Interstitial ordering on the fcc lattice, with a hard core, V₂, V₃, V₄ and V₅

The infinite fcc lattice consists of the integer points (x, y, z) with x + y + z even, with metric R² = x² + y² + z². Each site has an occupation n = 0 or 1, and H = Σ V nᵢnⱼ, counting each pair once, with couplings labelled by symmetry class. No two particles may form a pair of class 1. The particles model guest atoms in the octahedral holes of an fcc host, ignoring any lower symmetry of the host.

class | R² | example | pairs per site
1 | 2 | (0,0,0) to (1,1,0) | 6
2 | 4 | (0,0,0) to (2,0,0) | 3
3 | 6 | (0,0,0) to (2,1,1) | 12
4 | 8 | (0,0,0) to (2,2,0) | 6
5 | 10 | (0,0,0) to (3,1,0) | 12

Bound the least energy per site E₀ at each filling θ from 0 to close packing, for (V₂, V₃, V₄, V₅) = (5, 3, 1, 1) and (−10, 7, 8, 5).

With spatial averages θ = ⟨n⟩ and P = ⟨nᵢnⱼ⟩, the energy per site is E = 3V₂P₂ + 12V₃P₃ + 6V₄P₄ + 12V₅P₅. An inequality that holds in every state of a small cluster can be averaged over all the cluster's symmetry images. That makes it a linear constraint on these moments in any configuration, periodic or not. Below, a, b, c, … are the values on a cluster's sites, in order, and brackets give the classes of their pairs. Coexisting domains of two structures attain the chord between their points (θ, E). Kanamori's method proves a chord to be E₀ by writing E minus the chord as a sum of nonnegative terms.

For (5, 3, 1, 1), E = 15P₂ + 36P₃ + 6P₄ + 12P₅. A search of periodic cells suggests these structures, with moments (θ, P₂, P₃, P₄, P₅):
I: the empty lattice; (0, 0, 0, 0, 0); E = 0
II: particles only at (0,0,0), with periods (2,2,2), (2,−2,2), (−2,2,2) (16-site cell); (1/16, 0, 0, 0, 0); E = 0
III: particles only at (0,0,0), with periods (2,2,0), (2,0,2), (0,2,2) (8-site cell); (1/8, 0, 0, 1/8, 0); E = 3/4
IV: particles only at (0,0,0), (2,0,0), (0,0,2), with periods (2,2,2), (2,−2,2), (−2,2,2) (16-site cell); (3/16, 1/8, 0, 1/8, 0); E = 21/8
V: particles only at (0,0,0), with periods (2,0,0), (0,2,0), (0,0,2) (4-site cell); (1/4, 1/4, 0, 1/4, 0); E = 21/4

Chord I–II is exact, as E = 15P₂ + 36P₃ + 6P₄ + 12P₅ ≥ 0.
On the 15-site cluster a (1,0,−1), b (0,1,−1), c (2,1,−1), d (1,2,−1), e (1,−1,0), f (0,0,0), g (2,0,0), k (−1,1,0), l (1,1,0), m (0,2,0), o (2,2,0), p (1,0,1), r (0,1,1), s (2,1,1), t (1,2,1), add these lines, whose means follow the arrows:
  −(a + b + c + d + e + f + g + k + l + m + o + p + r + s + t) → −15θ
  ad + ap + bc + br + cs + dt + el + fg + fm + go + kl + mo + pt + rs → 14P₂
  ak + am + ao + ar + as + be + bg + bo + bp + bt + ce + cf + cm + cp + ct + df + dg + dk + dr + ds + er + es + fs + ft + gr + gt + kp + kt + mp + ms + op + or → 32P₃
  at + bs + cr + dp + ek + fo + gm → 7P₄
  ck + de + em + eo + et + gk + ko + ks → 8P₅
Over 190 allowed states the least sum is −1, so L₁ = 1 − 15θ + 14P₂ + 32P₃ + 7P₄ + 8P₅ ≥ 0.
On the 16-site cluster a (0,−1,−1), b (−1,0,−1), c (1,0,−1), d (0,1,−1), e (−1,−1,0), f (1,−1,0), g (0,0,0), k (2,0,0), l (−1,1,0), m (1,1,0), o (0,2,0), p (0,−1,1), r (−1,0,1), s (1,0,1), t (0,1,1), u (0,0,2), add:
  −(a + b + c + d + e + f + g + k + l + m + o + p + r + s + t + u) → −16θ
  ad + ap + bc + br + cs + dt + ef + el + fm + gk + go + gu + lm + pt + rs → 15P₂
  ak + al + am + ar + as + bf + bm + bo + bp + bt + ce + cl + co + cp + ct + de + df + dk + dr + ds + es + et + eu + fr + ft + fu + kp + kt + lp + ls + lu + mp + mr + mu + or + os → 36P₃
  at + bs + cr + dp + em + fl + ko + ku + ou → 9P₄
  ao + au + bk + bu + cu + du + ek + eo + fo + kl + kr + op → 12P₅
Over 252 allowed states the least sum is −1, so L₂ = 1 − 16θ + 15P₂ + 36P₃ + 9P₄ + 12P₅ ≥ 0.
Chord II–III is not proved: E − (12θ − 18/23) = (12/23)L₁ + (6/23)L₂ + (87/23)P₂ + (228/23)P₃ + (108/23)P₅ ≥ 0 falls 3/92 short, at moments (2/23, 0, 0, 1/23, 0) for which no structure was found.
On a (1,0,−1), b (0,1,−1), c (2,1,−1), d (1,2,−1), e (0,0,0), f (2,0,0), g (−1,1,0), k (1,1,0), l (0,2,0), m (2,2,0), o (1,0,1), p (0,1,1), r (2,1,1), s (1,2,1), add:
  −2(a + b + c + d + e + f + l + m + o + p + r + s) − 3(g + k) → −30θ
  3gk + ad + ao + bc + bp + cr + ds + ef + el + fm + lm + os + pr → 15P₂
  2(ag + dg + go + gs) + al + am + ap + ar + bf + bm + bo + bs + ce + cl + co + cs + de + df + dp + dr + er + es + fp + fs + lo + lr + mo + mp → 32P₃
  as + br + cp + do + em + fl → 6P₄
  2(cg + fg + gm + gr) → 8P₅
Over 144 allowed states the least sum is −3, so L₃ = 3 − 30θ + 15P₂ + 32P₃ + 6P₄ + 8P₅ ≥ 0.
Chord III–IV is exact, as E − (30θ − 3) = L₃ + 4P₃ + 4P₅ ≥ 0.
On a (−1,0,−1), b (0,1,−1), c (−1,−1,0), d (0,0,0), e (2,0,0), f (1,1,0), g (0,−1,1), k (1,0,1), add:
  −(a + b + c + d + e + f + g + k) → −8θ
  de → P₂
  af + ag + bc + be + bk + ck + eg + fg → 8P₃
  ak + bg + cf → 3P₄
  ae + ce → 2P₅
Over 28 allowed states the least sum is −1, so L₄ = 1 − 8θ + P₂ + 8P₃ + 3P₄ + 2P₅ ≥ 0.
On a (0,−1,−1), b (1,0,−1), c (1,−1,0), d (0,0,0), e (2,0,0), f (1,1,0), g (1,0,1), k (0,1,1), add:
  −(a + b + c + d + e + f + g + k) → −8θ
  bg + cf + de → 3P₂
  ae + af + ag + bk + ck + ek → 6P₃
  ak → P₄
Over 20 allowed states the least sum is −1, so L₅ = 1 − 8θ + 3P₂ + 6P₃ + P₄ ≥ 0.
Chord IV–V is exact, as E − (42θ − 21/4) = (3/8)L₄ + (39/8)L₅ + (15/4)P₃ + (45/4)P₅ ≥ 0.
On the regular tetrahedron a (0,0,0), b (1,1,0), c (1,0,1), d (0,1,1) [all pairs excluded], only one particle fits, so L₆ = 1 − 4θ ≥ 0.
Also 1/4 − θ = (1/4)L₆, so V is close-packed.

So at chemical potential μ the ground state has θ = 3/16 for 30 < μ < 42. This leaves out the structures next to an unproved chord. A linear program at fixed θ also bounds E₀, starting from the range that the one-site moment leaves each term alone (Fréchet's inequalities). The table gives its bound at the θ of II, III, IV and V as larger clusters are admitted, and the worst gap there, relative to |E| = 21/4 of V.

θ | 1/16 | 1/8 | 3/16 | 1/4 | gap
each term alone (Fréchet) | 0 | 0 | 0 | 0 | 100%
plus L on ≤ 4 sites | 0 | 0 | 0 | 0 | 100%
plus L on ≤ 8 sites | 0 | 0 | 21/8 | 21/4 | 14%
plus L on ≤ 14 sites | 0 | 3/4 | 21/8 | 21/4 | 0
plus L on ≤ 15 sites | 0 | 3/4 | 21/8 | 21/4 | 0
plus L on ≤ 16 sites | 0 | 3/4 | 21/8 | 21/4 | 0

For (−10, 7, 8, 5), E = −30P₂ + 84P₃ + 48P₄ + 60P₅. The candidates are:
I: θ = 0, E = 0
VI: particles only where 3y + 2z ≡ 0 mod 12 (12-site cell); (1/12, 1/36, 0, 0, 0); E = −5/6
VII: particles only where 4x + z ≡ 0 mod 8 (8-site cell); (1/8, 1/12, 0, 1/24, 0); E = −1/2
VIII: particles only at (0,0,0), (0,0,2), (0,2,2), with periods (2,0,0), (0,4,0), (0,0,4) (16-site cell); (3/16, 7/48, 0, 1/8, 0); E = 13/8
V: θ = 1/4, E = 9/2

On the tetrahedron a (0,0,0), b (2,0,0), c (0,2,0), d (0,0,2) [ab, ac, ad in class 2; bc, bd, cd in 4], the integer N = b+c+d−a has ⟨N⟩ = 2θ and ⟨N²⟩ = 4θ − 6P₂ + 6P₄, so N(N−1) ≥ 0 gives L₇ = θ − 3P₂ + 3P₄ ≥ 0.
Chord I–VI is exact, as E + 10θ = 10L₇ + 84P₃ + 18P₄ + 60P₅ ≥ 0.
On a (1,0,−1), b (0,1,−1), c (1,−1,0), d (2,0,0), e (−1,1,0), f (0,2,0), g (0,−1,1), k (−1,0,1), l (2,1,1), m (1,2,1), o (0,0,2), p (1,1,2), add:
  −(a + b + c + d + e + f + g + k + l + m + o + p) → −12θ
  ae + af + ag + al + bc + bd + bk + bm + ck + cl + co + dg + dm + dp + eg + em + eo + fk + fl + fp + gp + kp + lo + mo → 24P₃
  ak + am + bg + bl + ce + cp + df + do + ep + fo + gl + km → 12P₄
  ao + ap + bo + bp + cf + cm + de + dk + el + fg + gm + kl → 12P₅
Over 163 allowed states the least sum is −1, so L₈ = 1 − 12θ + 24P₃ + 12P₄ + 12P₅ ≥ 0.
Chord VI–VII is exact, as E − (8θ − 3/2) = 10L₇ + (3/2)L₈ + 48P₃ + 42P₅ ≥ 0.
On a (1,0,−1), b (0,1,−1), c (1,−1,0), d (0,0,0), e (2,0,0), f (−1,1,0), g (1,1,0), k (0,2,0), l (0,−1,1), m (−1,0,1), o (1,0,1), p (0,1,1), r (2,1,1), s (1,2,1), t (0,0,2), u (1,1,2), add:
  2(d + g + o + p) − (a + b + c + e + f + k + l + m + r + s + t + u) → −4θ
  −(ao + bp + cg + de + dk + dt + fg + gu + lp + mo + os + pr) → −12P₂
  af + ak + al + ar + bc + be + bm + bs + cm + cr + ct + el + es + eu + fl + fs + ft + km + kr + ku + lu + mu + rt + st − (ap + bo + cp + dr + ds + du + ep + fo + gl + gm + gt + ko) → 12P₃
  am + as + bl + br + cf + cu + ek + et + fu + kt + lr + ms → 12P₄
  at + au + bt + bu + ck + cs + ef + em + fr + kl + ls + mr → 12P₅
Over 243 allowed states the least sum is −1, so L₉ = 1 − 4θ − 12P₂ + 12P₃ + 12P₄ + 12P₅ ≥ 0.
On a (1,0,−1), b (0,1,−1), c (2,1,−1), d (1,2,−1), e (1,−1,0), f (0,0,0), g (2,0,0), k (−1,1,0), l (3,1,0), m (0,2,0), o (2,2,0), p (1,3,0), r (1,0,1), s (0,1,1), t (2,1,1), u (1,2,1), v (0,0,2), w (2,0,2), β (1,1,2), γ (0,2,2), ζ (2,2,2), add:
  −2(v + w + γ + ζ) − 3(f + g + m + o) − 4(a + b + c + d + e + k + l + p + r + s + t + u) − 8β → −76θ
  3(fβ + gβ + mβ + oβ) + 2(ak + al + am + ao + as + at + be + bg + bo + bp + br + bu + ce + cf + cm + cp + cr + cu + df + dg + dk + dl + ds + dt + es + et + ev + ew + kr + ku + kv + kγ + lr + lu + lw + lζ + ps + pt + pγ + pζ + rγ + rζ + sw + sζ + tv + tγ + uv + uw) + ft + fu + gs + gu + mr + mt + or + os → 116P₃
  4(au + bt + cs + dr + eβ + kβ + lβ + pβ) + 2(ek + el + fo + gm + kp + lp) + fw + fγ + gv + gζ + mv + mζ + ow + oγ + vζ + wγ → 54P₄
  4(aβ + bβ + cβ + dβ + eu + kt + ls + pr) + 2(av + aw + bv + bγ + cw + cζ + dγ + dζ + em + eo + fl + fp + gk + gp + ko + lm) → 64P₅
Over 2,597 allowed states the least sum is −8, so L₁₀ = 4 − 38θ + 58P₃ + 27P₄ + 32P₅ ≥ 0.
Chord VII–VIII is not proved: E − (34θ − 109/22) = (3/11)L₈ + (5/2)L₉ + (6/11)L₁₀ + (174/11)P₃ + (102/11)P₅ ≥ 0 falls 9/44 short, at moments (7/44, 7/66, 0, 5/66, 0) for which no structure was found.
On a (0,0,0), b (2,0,0), c (−1,1,0), d (0,2,0), e (0,−1,1), f (−1,0,1), g (2,1,1), k (1,2,1), l (0,0,2), m (1,1,2), add:
  2a − (b + c + d + e + f + g + k + l + m) → −7θ
  −(ab + ad + al) → −3P₂
  be + bk + bm + ce + ck + cl + df + dg + dm + em + fm + gl + kl − (ag + ak + am) → 10P₃
  bd + bl + cm + dl + eg + fk → 6P₄
  bc + bf + cg + de + ek + fg → 6P₅
Over 83 allowed states the least sum is −1, so L₁₁ = 1 − 7θ − 3P₂ + 10P₃ + 6P₄ + 6P₅ ≥ 0.
Chord VIII–V is exact, as E − (46θ − 7) = L₉ + 6L₁₁ + 12P₃ + 12P₅ ≥ 0.
So θ = 1/12 for −10 < μ < 8. This leaves out the structures next to an unproved chord.

The searches whose results were kept took 1 s, with candidate clusters and inequalities already listed.